The Neumann gap of a polyomino of 19 squares

· · · · A ·
B C · D E ·
· F G H I ·
J K L M N O
P Q R S · ·

With ∂ψ/∂n = 0 on the boundary of these 19 unit squares, the continuum −∇² has λ₁ = 0. Bound λ₂. Refine the bounds with high-order elements.

Bounds are rounded outwards (lower ones down, upper ones up). Widths come from the printed bounds.

Let m be the mean of ψ on a square. Over adjacent pairs, Σ(m − m′)² ≤ ∫|∇ψ|², and the variance within the squares is at most ∫|∇ψ|²/π². Adding the variances between and within them gives 1/λ₂ ≤ 1/a + 1/π², where a is the gap of the squares' graph Laplacian.

Dropping EI, FK, HM, IN, PQ, QR and RS leaves a tree. Join every pair of squares by its path. By Cauchy–Schwarz, 19/a is at most the largest total length of the paths through one link.

link | smaller side | sizes | each side's summed distances to it | total length
GL | ABCDEFGHI | 9, 10 | 18, 17 | 9×10 + 10×18 + 9×17 = 423
GH | ADEHI | 5, 14 | 7, 33 | 5×14 + 14×7 + 5×33 = 333
KL | JKPQ | 4, 15 | 4, 36 | 4×15 + 15×4 + 4×36 = 264
LM | MNOS | 4, 15 | 4, 36 | 4×15 + 15×4 + 4×36 = 264
DH | ADE | 3, 16 | 3, 48 | 3×16 + 16×3 + 3×48 = 240
FG | BCF | 3, 16 | 3, 39 | 3×16 + 16×3 + 3×39 = 213
DE | AE | 2, 17 | 1, 64 | 2×17 + 17×1 + 2×64 = 179
CF | BC | 2, 17 | 1, 55 | 2×17 + 17×1 + 2×55 = 161
JK | JP | 2, 17 | 1, 52 | 2×17 + 17×1 + 2×52 = 155
MN | NO | 2, 17 | 1, 52 | 2×17 + 17×1 + 2×52 = 155
AE | A | 1, 18 | 0, 81 | 18 + 81 = 99
BC | B | 1, 18 | 0, 72 | 18 + 72 = 90
JP | P | 1, 18 | 0, 69 | 18 + 69 = 87
NO | O | 1, 18 | 0, 69 | 18 + 69 = 87
KQ | Q | 1, 18 | 0, 54 | 18 + 54 = 72
MS | S | 1, 18 | 0, 54 | 18 + 54 = 72
HI | I | 1, 18 | 0, 53 | 18 + 53 = 71
LR | R | 1, 18 | 0, 43 | 18 + 43 = 61

So a ≥ 19/423 and λ₂ ≥ 0.0447. The full Laplacian has the diagonal (1, 1, 2, 2, 3, 3, 3, 4, 3, 2, 4, 4, 4, 3, 1, 2, 3, 3, 2). With 0.202 taken off it, the pivots are 0.798, 0.798, 0.545, 1.80, 0.989, 0.963, 1.76, 2.36, 0.752, 1.80, 1.24, −0.096, 67.3, 4.00, 0.548, 1.06, 0.579, 0.039, 0.990. Only L's is negative, so a > 0.202 and λ₂ ≥ 0.197. From above, try a bilinear ψ with these corner values:

  ·   ·   ·   ·  21  21   ·
−18 −17 −16  14  17  19   ·
−19 −15 −10   7  13  15   ·
−14 −12  −7   1   9  13  15
−14 −12  −7  −1   5  13  15
−14 −12  −7  −2   0   ·   ·

Summed from A to S, ∫|∇ψ|² = (64 + 48 + 166 + 312 + 120 + 204 + 1032 + 448 + 112 + 24 + 150 + 304 + 352 + 256 + 24 + 24 + 150 + 184 + 166)/6 = 690, ∫ψ² = (13720 + 10734 + 7648 + 6006 + 9276 + 4458 + 678 + 2248 + 5680 + 6096 + 3324 + 592 + 616 + 3724 + 7068 + 6096 + 3324 + 742 + 88)/36 = 15353/6 and ∫ψ = −3/2. Without its mean, ψ gives λ₂ ≤ 0.270. On triangles of diameter h, Crouzeix–Raviart elements with Liu's correction, and conforming linear ones, give these lower and upper bounds:

h | edges | lower | upper | width/upper | time
1 | 127 | 0.221 | 0.272 | 19% | 10 ms
1/2 | 482 | 0.234 | 0.254 | 7.9% | 20 ms
1/4 | 1876 | 0.2398 | 0.2473 | 3.0% | 40 ms
1/8 | 7400 | 0.2419 | 0.2449 | 1.2% | 0.4 s (also bounding λ₃ to λ₆)

The finest mesh also proves λ₃ ≥ ρ = 0.409. For a normalized trial state u of energy Λ < ρ and a field σ with div σ = −Λu and σ·n = 0 on the walls, let η² = ∫|σ − ∇u|². Lehmann–Goerisch gives 1/λ₂ ≤ 1/Λ + ρη²/(Λ²(ρ − Λ)).

degree | triangles | η² | lower | upper Λ | width/upper | time
2 | 76 | 0.0055 | 0.234 | 0.248 | 5.6% | 20 ms
3 | 244, graded | 7.3×10⁻⁵ | 0.24326 | 0.24345 | 0.078% | 40 ms
4 | 412, graded | 2.03×10⁻⁶ | 0.2433911 | 0.2433962 | 0.0021% | 0.1 s